Choosing moments to bound the energy of an acyclic C₁₄H₁₆ non-Kekulé diradical in the Pariser–Parr–Pople model

The molecule is C₁₄H₁₆, with the SMILES [CH2]C=CC(=CC([CH2])=C)C(C=C)=CC=C. Its 14 carbons, numbered in that order, have one π orbital each, and the 13 bonds are 1–2–…–7, 9–10–11, 12–13–14, 4–9, 6–8 and 9–12. The Hamiltonian is H = −t Σ hᵢⱼ + U Σ nᵢ↑nᵢ↓ + Σ Vᵢⱼ(nᵢ − 1)(nⱼ − 1), where hᵢⱼ = Σσ (c†ᵢσ cⱼσ + h.c.) hops along a bond. Here t = 2.4 eV and U = 11.26 eV. The geometry is idealized as flat, with bonds of 1.4 Å and 120° angles; 1–2–3–4, 2–3–4–5, 9–4–5–6, 3–4–9–12, 4–5–6–8, 4–9–10–11, 4–9–12–13 and 9–12–13–14 are trans. The last sum has each pair of atoms once. At r Å apart, Vᵢⱼ is Ohno's form U/√(1 + (Ur/14.4)²) rounded to 0.01 eV, which at the shortest distances gives 7.59 eV at 1.40 Å, 5.25 eV at 2.425 Å and 4.68 eV at 2.80 Å.

E₀ is the lowest energy of this finite lattice model with 14 π electrons. Which of nine families of constraints raise a lower bound on it most cheaply?

Bounds are rounded outwards (lower ones down, upper ones up). Unless stated otherwise, gaps and percentages come from the printed numbers.

The Hückel levels are ±5.340, ±4.222, ±3.693, ±3.047, ±2.188, ±0.911 and 0 (twice) eV, so 14 free electrons leave an open shell, with two in the two orbitals at 0 eV, at a total of −38.80 eV. With the interaction, the best determinant found, with Sᶻ = 1, gives E₀ ≤ −25.768 eV, and a matrix-product state of bond dimension 200 gives E₀ ≤ −27.451 eV. Their difference, 1.683 eV, serves as the correlation energy.

A ground state makes the matrix ⟨A†B⟩ positive semidefinite for A, B in any list of operators, and has ⟨A†(Σnᵢ − 14)⟩ = 0, so the least ⟨H⟩ under these conditions is a lower bound. The first list has 1, cᵢσ, nᵢ, nᵢ↑nᵢ↓, cᵢ↑cᵢ↓, the spins Sᵢ and their adjoints. Averaging over spin rotations and particle–hole conjugation leaves 426 unknown moments, and the bound is −38.802 eV, which up to rounding is no better than dropping the interaction. No state has the optimal moments found. They make atom 13 empty, single and double with probabilities p₀ = 0.000, p₁ = 1.000 and p₂ = 0.000, for which Cauchy–Schwarz limits √(⟨h₁₂,₁₃⟩² + ⟨h₁₃,₁₄⟩²) to √(8p₁)(√p₀ + √p₂) = 0.00, yet they have √(1.010² + 1.714²) = 1.99.

At atom 4 the equations of motion are
  [c₄↑, H] = −2.4c₃↑ − 2.4c₅↑ − 2.4c₉↑ + 11.26n₄↓c₄↑ + φc₄↑,
  [n₄↓c₄↑, H] = 11.26n₄↓c₄↑ + φn₄↓c₄↑ − 2.4(n₄↓c₃↑ − S⁻₄c₃↓ + c†₃↓c₄↑c₄↓) − 2.4(n₄↓c₅↑ − S⁻₄c₅↓ + c†₅↓c₄↑c₄↓) − 2.4(n₄↓c₉↑ − S⁻₄c₉↓ + c†₉↓c₄↑c₄↓),
where φ = 7.59(n₃ − 1) + 7.59(n₅ − 1) + 7.59(n₉ − 1) + 5.25(n₂ − 1) + … is the potential of the other atoms.
They suggest some of these nine candidates, each taken together with adjoints, spin-rotated images and i ↔ j:
- Hubbard operators: nᵢ↓cᵢ↑ on the 14 atoms
- hops: Σσ c†ᵢσ cⱼσ on the 13 bonds
- spin-flip hops: c†ᵢ↑cⱼ↓ on the 13 bonds
- spin-dressed electrons: Sᶻᵢcⱼ↑ + S⁻ᵢcⱼ↓ on the 13 bonds
- pair-dressed holes: c†ⱼ↓cᵢ↑cᵢ↓ on the 13 bonds
- spin-3/2 operators: S⁺ᵢcⱼ↓ on the 13 bonds
- distant charge dressings: nᵢcₖ↑ on the 15 pairs i, k two bonds apart
- three-site density matrices: ρ ⪰ 0 on the 15 connected triples
- stationarity conditions: ⟨[H, A†B]⟩ = 0, true of any eigenstate, for A and B of the form cᵢ↑ or nᵢ↓cᵢ↑

Each round tries every candidate left. The table gives the share of the remaining gap that it closes, and in brackets the moments that it adds. Of those that close at least 2% and a third of the round's largest share, the best per added moment is kept. A row ends when its family is kept. We stop after six rounds. Figures for sets whose bounds aren't printed use unrounded values.

candidate | round 1 | round 2 | round 3 | round 4 | round 5 | round 6
Hubbard operators | 55% (134)
hops | 46% (312) | 25% (312)
spin-flip hops | 5% (156) | 0% (156) | 54% (141)
spin-dressed electrons | 0% (310) | 16% (453) | 39% (453) | 25% (438) | 41% (378)
pair-dressed holes | 34% (282) | 3% (438) | 16% (423) | 9% (408) | 3% (378) | 17% (630)
spin-3/2 operators | 0% (184) | 0% (171) | 7% (171) | 0% (156) | 0.2% (126) | 0% (126)
distant charge dressings | 0% (375) | 27% (549) | 23% (549) | 6% (549) | 6% (519) | 6% (817)
three-site density matrices | 58% (553) | 34% (510) | 60% (450) | 31% (435)
stationarity conditions | 0% (182) | 0% (182) | 0% (182) | 0% (182) | 0% (182) | 0% (182)

round | added | moments | largest block | seconds for the kept set | E₀ ≥ | gap/correlation energy
1 | Hubbard operators | 560 | 28 | 0.2 | −32.599 | 306%
2 | hops | 872 | 28 | 0.8 | −31.292 | 228%
3 | spin-flip hops | 1013 | 28 | 1.4 | −29.215 | 105%
4 | three-site density matrices | 1448 | 28 | 3.2 | −28.672 | 73%
5 | spin-dressed electrons | 1826 | 54 | 5.6 | −28.170 | 43%
6 | pair-dressed holes | 2456 | 80 | 11 | −28.050 | 36%

The spin-flip hops work together with the hops: they raise the bound by under 0.001 eV in round 2, but by 2.077 eV in round 3. Once the spin-flip hops are in, the gain from three-site density matrices falls from 2.309 eV to 0.543 eV. Leaving one family out of the final set multiplies its gap by 1.09 (Hubbard operators), 4.0 (hops), 1.00 (spin-flip hops), 1.33 (three-site density matrices), 1.97 (spin-dressed electrons) and 1.20 (pair-dressed holes).

Here are some uncertified moments of the optima found, beside the trial state's. Some spin correlations are left out.

moment | round 1 | round 2 | round 6 | trial state
⟨n₁↑n₁↓⟩ | 0.112 | 0.112 | 0.133 | 0.140
⟨n₂↑n₂↓⟩ | 0.201 | 0.196 | 0.183 | 0.187
⟨n₃↑n₃↓⟩ | 0.165 | 0.160 | 0.162 | 0.161
⟨n₄↑n₄↓⟩ | 0.211 | 0.210 | 0.199 | 0.200
⟨n₅↑n₅↓⟩ | 0.163 | 0.156 | 0.155 | 0.157
⟨n₆↑n₆↓⟩ | 0.214 | 0.211 | 0.201 | 0.204
⟨n₇↑n₇↓⟩ | 0.083 | 0.081 | 0.104 | 0.105
⟨h₁₂⟩ | 1.490 | 1.483 | 1.478 | 1.545
⟨h₂₃⟩ | 1.194 | 1.191 | 1.080 | 1.005
⟨h₃₄⟩ | 1.105 | 1.108 | 1.109 | 1.116
⟨h₄₅⟩ | 1.215 | 1.215 | 1.182 | 1.197
⟨h₄₉⟩ | 0.853 | 0.850 | 0.800 | 0.702
⟨h₅₆⟩ | 0.985 | 0.962 | 0.931 | 0.862
⟨h₆₇⟩ | 1.218 | 1.220 | 1.158 | 1.185
⟨S₁·S₂⟩ | – | – | −0.349 | −0.371
⟨S₂·S₃⟩ | – | – | −0.206 | −0.172
⟨S₃·S₄⟩ | – | – | −0.210 | −0.206
⟨S₄·S₅⟩ | – | – | −0.230 | −0.230
⟨S₄·S₉⟩ | – | – | −0.106 | −0.076
⟨S₅·S₆⟩ | – | – | −0.155 | −0.127

With the multipliers checked in interval arithmetic, the families kept give −28.050 ≤ E₀ ≤ −27.451 eV. For the plain Hubbard model on the same graph, in units of t, here is the bracket with the first list and Hubbard operators, and the share of it that one more family closes.

model | Hubbard, U = 1t | Hubbard, U = 2t | Hubbard, U = 4t
E₀ ≤ | −13.173 | −10.741 | −7.377
E₀ ≥ | −13.538 | −11.519 | −8.674
hops | 0% | 0% | 0%
spin-flip hops | 0% | 0% | 0%
spin-dressed electrons | 63% | 60% | 57%
pair-dressed holes | 11% | 10% | 8%
spin-3/2 operators | 0% | 0% | 0%
distant charge dressings | 17% | 11% | 5%
three-site density matrices | 27% | 32% | 40%
stationarity conditions | 0% | 0% | 0%